Pairing of 14 active electrons in levels of a periodic 3×3×3 tight-binding lattice: quasi-spin bounds

The model keeps four levels at ε = 0, 3, 6, 9 (in model units), with room for Ω = 1, 6, 12, 8 time-reversed pairs. All 14 electrons are paired (seniority 0). With p_j pairs in level j, and S₊ = Σ S_j₊ creating a pair in any state,
H = 6 p₂ + 12 p₃ + 18 p₄ − G S₊S₋, G = 0.3.
Bound the lowest energy E in this sector.

Bounds are rounded outwards (lower ones down, upper ones up), and the terms that go into them to the safe side. Gaps come from the printed numbers, unless stated otherwise.

The levels are quasi-spins 1/2, 3, 6, 4, with S_j₊S_j₋ = p_j(Ω_j − p_j + 1). The Fermi sea p = (1, 6, 0, 0) gives E ≤ 36 − 0.3·(1·1 + 6·1) = 33.9. The total quasi-spin is ≤ 27/2, so its Casimir gives S₊S₋ ≤ 7·21 = 147 and E ≥ 36 − 0.3·147 = −8.1. The state φ that attains 147 fills each level to 7/27, and has energy (7/27)·324 − 44.1 ≤ 39.90.

Schur complement. The state φ draws 7 of 27 places without replacement, so its energy variance is (7·20/26)·[4536/27 − (324/27)²] ≤ 129.231. Orthogonal to φ the quasi-spin is ≤ 25/2, so S₊S₋ ≤ 6·20 and H ≥ 36 − 0.3·120 = 0. The lower root of (39.9 − E)(0 − E) = 129.231 gives E ≥ −3.02.

Cauchy–Schwarz. With weights w = 0.09, 0.3, 0.41, 0.2 of sum 1, S₊S₋ ≤ Σ S_j₊S_j₋/w_j, so H ≥ Σ f_j(p_j) with convex f_j:
f₁ = −(0.3/0.09) p(2 − p), increments −3.33
f₂ = 6 p − (0.3/0.3) p(7 − p), increments 0, 2.00, 4.00, 6.00, 8.00, 10.00
f₃ = 12 p − (0.3/0.41) p(13 − p), increments 3.22, 4.68, 6.15, 7.61, …, 19.32
f₄ = 18 p − (0.3/0.2) p(9 − p), increments 6.00, 9.00, 12.00, 15.00, 18.00, 21.00, 24.00, 27.00
The 7 smallest increments end at 6.00 (next: 6.00) and give p = (1, 4, 2, 0), so E ≥ −3.334 + 12 + 7.902 + 0 ≥ 16.56.

Two-level pieces. Write H as a sum of three pieces, each with one step of the spectrum and a share of G, so that E is at least the sum of their minima. With q pairs above level k, a piece is tridiagonal in q, for two quasi-spins that Perron–Frobenius makes maximal.
k | piece | quasi-spins | q | lowest ≥
1 | 6 q − 0.003 S₊S₋ | 1/2, 13 | 6 to 7 | 35.618
2 | 6 q − 0.222 S₊S₋ | 7/2, 10 | 0 to 7 | −9.029
3 | 6 q − 0.075 S₊S₋ | 19/2, 4 | 0 to 7 | −7.500
Piece 1 has diagonal (35.619, 41.58) and off-diagonal −0.003·(√140). Shifted by −35.618, its pivots are 0.00100, 4.7 > 0.
Piece 2 has diagonal (−1.554, −1.104, 0.234, 2.46, 5.574, 9.576, 14.466, 20.244) and off-diagonal −0.222·(√140, √456, √810, √1088, √1200, √1080, √686). Shifted by 9.029, its pivots are 7.48, 7.00, 6.05, 4.89, 3.65, 2.39, 1.22, 1.7 > 0.
Piece 3 has diagonal (−6.825, −0.9, 5.325, 11.85, 18.675, 25.8, 33.225, 40.95) and off-diagonal −0.075·(√728, √1176, √1350, √1280, √1020, √648, √266). Shifted by 7.500, its pivots are 0.675, 0.533, 0.422, 1.35, 20.8, 33.0, 40.6, 48 > 0.
Summing all three, E ≥ 19.08.

Barta. No off-diagonal element of H is positive, so E is at least the least local energy Hψ/ψ of any ψ > 0. With the amplitude Π x_j^p_j on each placement of the 7 pairs, Hψ/ψ = Σ 2ε_j p_j − G[7 + (Σ p_j/x_j)(Σ (Ω_j − p_j) x_j)]. For x = 1, 0.649, 0.256, 0.165, the five lowest of the 63 fillings p and the highest are
(1, 6, 0, 0): 36 − 0.3·(7 + 10.245·4.392) ≥ 20.40
(1, 0, 6, 0): 72 − 0.3·(7 + 24.438·6.75) ≥ 20.41
(0, 0, 0, 7): 126 − 0.3·(7 + 42.425·8.131) ≥ 20.41
(0, 0, 7, 0): 84 − 0.3·(7 + 27.344·7.494) ≥ 20.42
(0, 0, 1, 6): 120 − 0.3·(7 + 40.27·8.04) ≥ 20.76
(0, 4, 0, 3): 78 − 0.3·(7 + 24.346·6.195) ≥ 30.65
So E ≥ 20.40.

The projected BCS state (S₁₊ + 0.46 S₂₊ + 0.18 S₃₊ + 0.097 S₄₊)⁷|0⟩/7! has a squared norm of about 0.00892, the t⁷ coefficient of (1 + t) (1 + 0.2116 t)⁶ (1 + 0.0324 t)¹² (1 + 0.009409 t)⁸. It has ⟨p⟩ ≈ 0.885, 3.62, 2.06, 0.440 and, from unrounded values, Σ 2ε_j⟨p_j⟩ ≤ 54.3039 and ⟨S₊S₋⟩ ≥ 100.8564, so E ≤ 54.3039 − 0.3·100.8564 ≤ 24.047. Barta's least and greatest local energies Hψ/ψ for a converged ψ > 0 (63 components, 10 ms) give 24.004 ≤ E ≤ 24.005, with ⟨p⟩ ≈ 0.888, 3.66, 2.00, 0.448. That upper bound is a gain of 9.895 on the sea, of which this projected state misses 0.42%.

The column G = 0.3 gives the gap from each lower bound above to 24.005, as a share of that gain. The other two use their own gains, and retuned, unrounded bounds.
method | G = 0.075 | G = 0.3 | G = 1.2 | time
Casimir | 7888% | 324% | 35% | <1 ms
Schur | 8369% | 273% | 14% | <1 ms
Cauchy–Schwarz | 368% | 75% | 20% | 80 ms
two-level pieces | 50% | 50% | 2.6% | 50 ms
Barta | 452% | 36% | 0.94% | 40 ms